Heat-bath dynamics of sequences of 5 letters with forbidden neighbours

Each site of an infinite chain holds one of a, b, c, d, e. There may be no string ae, bb, cc, cd, dc, dd, de, ea or ed. All allowed configurations have equal weight. At rate 1 each site is redrawn given all the others. Bound the generator's gap Δ in equilibrium.

All bounds are rounded outwards (lower ones down, upper ones up). The percentage width comes from the printed bounds, as does the percentage after “at least”, which is rounded down.

Minus the generator is H = Σhᵢ, with projectors hᵢ = 1 − (conditional average over site i). In each context, with a dot for that site, the odds of a:b:c:d:e are
1:1:1:1:0 in a·a
1:0:1:1:0 in a·b b·a
1:1:0:0:0 in a·c a·d c·a c·d d·a d·c d·d
0:1:1:0:0 in a·e e·a
1:0:1:1:1 in b·b
1:0:0:0:1 in b·c c·b
0:0:1:0:1 in b·e e·b
1:1:0:0:1 in c·c
0:1:0:0:1 in c·e e·c
0:1:1:0:1 in e·e
Elsewhere its value is forced.
The moves connect all fillings of 2 or more sites, so only constants are invariant.

Path coupling gives Δ ≥ κ if a one-site difference between two copies always heals faster, by κ, than it spreads. The same update rule extends to forbidden configurations, so the copies may pass through those. The difference heals at rate 1, and spreads at the total variation by which it shifts a neighbour's law. When the site beyond is a, b, c, d, e, that is:
difference | either side | worst total
a/b | 1/4, 1/4, 1/2, 1/2, 1/2 | 1
a/c | 1/2, 2/3, 1/3, 0, 1/2 | 4/3
a/d | 1/2, 2/3, 0, 0, 1/2 | 4/3
a/e | 1/2, 2/3, 1/2, 1/2, 1/3 | 4/3
b/c | 2/3, 1/2, 1/3, 1/2, 1/2 | 4/3
b/d | 2/3, 3/4, 1/2, 1/2, 1 | 2
b/e | 2/3, 1/2, 1/2, 1, 1/3 | 2
c/d | 0, 1/2, 1/3, 0, 1/2 | 1
c/e | 1/2, 1/2, 1/3, 1/2, 1/3 | 1
d/e | 1/2, 1, 1/2, 1/2, 2/3 | 2
So κ = 1 − 2 = −1, which fails.

H² is H plus anticommutators, and only nearby ones can be negative. They obey {hᵢ,hⱼ} ≥ −c(hᵢ + hⱼ), with c the largest canonical correlation below 1 between the two sites, given the rest. The leading cases, one for each nonzero value:
context | joint weights | c²
a··a | [[1,1,1,1,0], [1,0,1,1,0], [1,1,0,0,0], [1,1,0,0,0], [0,0,0,0,0]] | 144x² − 57x + 1 = 0, x = (19 + 3√33)/96
a··b | [[1,0,1,1,0], [1,0,1,1,1], [1,0,0,0,1], [1,0,0,0,0], [0,0,0,0,0]] | (6x − 1)(16x − 5) = 0, x = 5/16
a··c | [[1,1,0,0,0], [1,0,0,0,1], [1,1,0,0,1], [1,1,0,0,0], [0,0,0,0,0]] | 144x² − 46x + 1 = 0, x = (23 + √385)/144
a··d | [[1,1,0,0,0], [1,0,0,0,0], [1,1,0,0,0], [1,1,0,0,0], [0,0,0,0,0]] | 1/8
a··e | [[0,1,1,0,0], [0,0,1,0,1], [0,1,0,0,1], [0,1,0,0,0], [0,0,0,0,0]] | (4x − 1)(12x − 5) = 0, x = 5/12
b··b | [[1,0,1,1,0], [0,0,0,0,0], [1,0,0,0,1], [1,0,0,0,0], [0,0,1,0,1]] | 144x³ − 124x² + 29x − 1 = 0, x = 0.434
b··e | [[0,1,1,0,0], [0,0,0,0,0], [0,1,0,0,1], [0,1,0,0,0], [0,1,1,0,1]] | (6x − 1)(4x − 1) = 0, x = 1/4
c··d | [[1,1,0,0,0], [1,0,0,0,0], [0,0,0,0,0], [0,0,0,0,0], [0,1,0,0,0]] | 1/2
So c ≤ 0.708: H² ≥ (1 − 2c)H has coefficient −0.416 and fails.

The transfer matrix on a, b, c, d, e is [[1,1,1,1,0], [1,0,1,1,1], [1,1,0,0,1], [1,1,0,0,0], [0,1,1,0,1]]. From (x + 1)(x⁴ − 3x³ − 3x² + 6x + 1) = 0 its top eigenvalue is 3.333, with eigenvector (1, 0.9423, 0.8079, 0.5828, 0.7502). Unrounded, these give P(aa) = 0.087, P(ab) = 0.082, P(ac) = 0.070, P(ad) = 0.051, P(ba) = 0.082, P(bc) = 0.066, P(bd) = 0.048, P(be) = 0.062, P(ca) = 0.070, P(cb) = 0.066, P(ce) = 0.053, P(da) = 0.051, P(db) = 0.048, P(eb) = 0.062, P(ec) = 0.053, P(ee) = 0.049.

Upper bounds. A test function Σₓe^(ikx)uₓ gives Δ ≤ f/S, its Dirichlet form over its variance, per site. Below, [w] is 1 where the string w occurs and 0 elsewhere. For u = [b] − [d] at k = π, f sums probability × rate × |change|² over one direction of each move that contributes: a(b→a)a 0.02615 × 1/4 × 1; a(b→a)c 0.02112 × 1/2 × 1; a(b→a)d 0.01524 × 1/2 × 1; a(c→b)a 0.02615 × 1/4 × 1; a(c→b)e 0.01961 × 1/2 × 1; a(d→a)a 0.02615 × 1/4 × 1; a(d→a)b 0.02464 × 1/3 × 1; a(d→b)a 0.02615 × 1/4 × 4; a(d→c)a 0.02615 × 1/4 × 1; a(d→c)b 0.02464 × 1/3 × 1; b(d→a)a 0.02464 × 1/3 × 1; b(d→a)b 0.02322 × 1/4 × 1; b(d→c)a 0.02464 × 1/3 × 1; b(d→c)b 0.02322 × 1/4 × 1; b(e→d)b 0.02322 × 1/4 × 1; c(b→a)a 0.02112 × 1/2 × 1; c(b→a)c 0.01706 × 1/3 × 1; c(b→a)d 0.01231 × 1/2 × 1; c(e→b)c 0.01706 × 1/3 × 1; c(e→b)e 0.01585 × 1/2 × 1; d(b→a)a 0.01524 × 1/2 × 1; d(b→a)c 0.01231 × 1/2 × 1; d(b→a)d 0.008879 × 1/2 × 1; e(c→b)a 0.01961 × 1/2 × 1; e(c→b)e 0.01471 × 1/3 × 1; e(e→b)c 0.01585 × 1/2 × 1; e(e→b)e 0.01471 × 1/3 × 1. S is the Fourier sum of the covariances at all distances, and both come from unrounded values. The best few distinct bounds from each length of string, with k the best multiple of π/2 or π/3 for each u:
u | mean | covariance at distance 0, 1, … | k | S | f | Δ ≤
[b] | 0.258 | 0.191, −0.0665, 0.0263 | π | 0.41462 | 0.12936 | 0.312
[a] − [e] | 0.127 | 0.438, 0.120, 0.0541 | 0 | 0.850 | 0.310 | 0.365
[b] − [c] | 0.0684 | 0.443, −0.137, 0.0598 | π | 0.930 | 0.309 | 0.333
[b] − [d] | 0.159 | 0.331, −0.121, 0.0565 | π | 0.7662 | 0.2123 | 0.278
[bd] | 0.0479 | 0.0456, −0.00229, 0.00202 | π | 0.05772 | 0.05205 | 0.902
[be] | 0.0616 | 0.0578, −0.00380, 0.00175 | π | 0.07041 | 0.06415 | 0.912
Optimizing u on 2, 3, 4 sites (11, 38, 125 parameters, 0.07 s) gives Δ ≤ 0.231, 0.2138, 0.2132 at k = π.

Lower bounds. Let εₘ be the least nonzero level of m consecutive terms with the worst fixed boundary. Terms more than 1 apart commute, so their products are ≥ 0, and ‖h‖ ≤ 1. Squaring the block and adding its translates, as Knabe did, then gives Δ ≥ (mεₘ − 1)/(m − 1). Gosset and Mozgunov's weights j(m + 1 − j) on the terms give (25/21)(ε₄ − 1/5) at m = 4. A semidefinite program also finds a γ for which H² − γH splits into positive m-term pieces and positive distant products, so Δ ≥ γ.
m | largest matrix | εₘ ≥ | that boundary | Knabe | Gosset–Mozgunov | unknowns in the program | γ | seconds
2 | 11 | 0.2928 | c…d | none | none | 39 | fails (≈ −0.21) | 0.07
3 | 37 | 0.3129 | b…d | none | 0.0179 | 604 | 0.175 | 0.4
4 | 120 | 0.2773 | a…a | 0.0364 | 0.0920 | 7331 | 0.2111 | 68

So 0.2111 ≤ Δ ≤ 0.2132, a width of 0.98% of the upper bound. The level ε₄ exceeds Δ by at least 30%.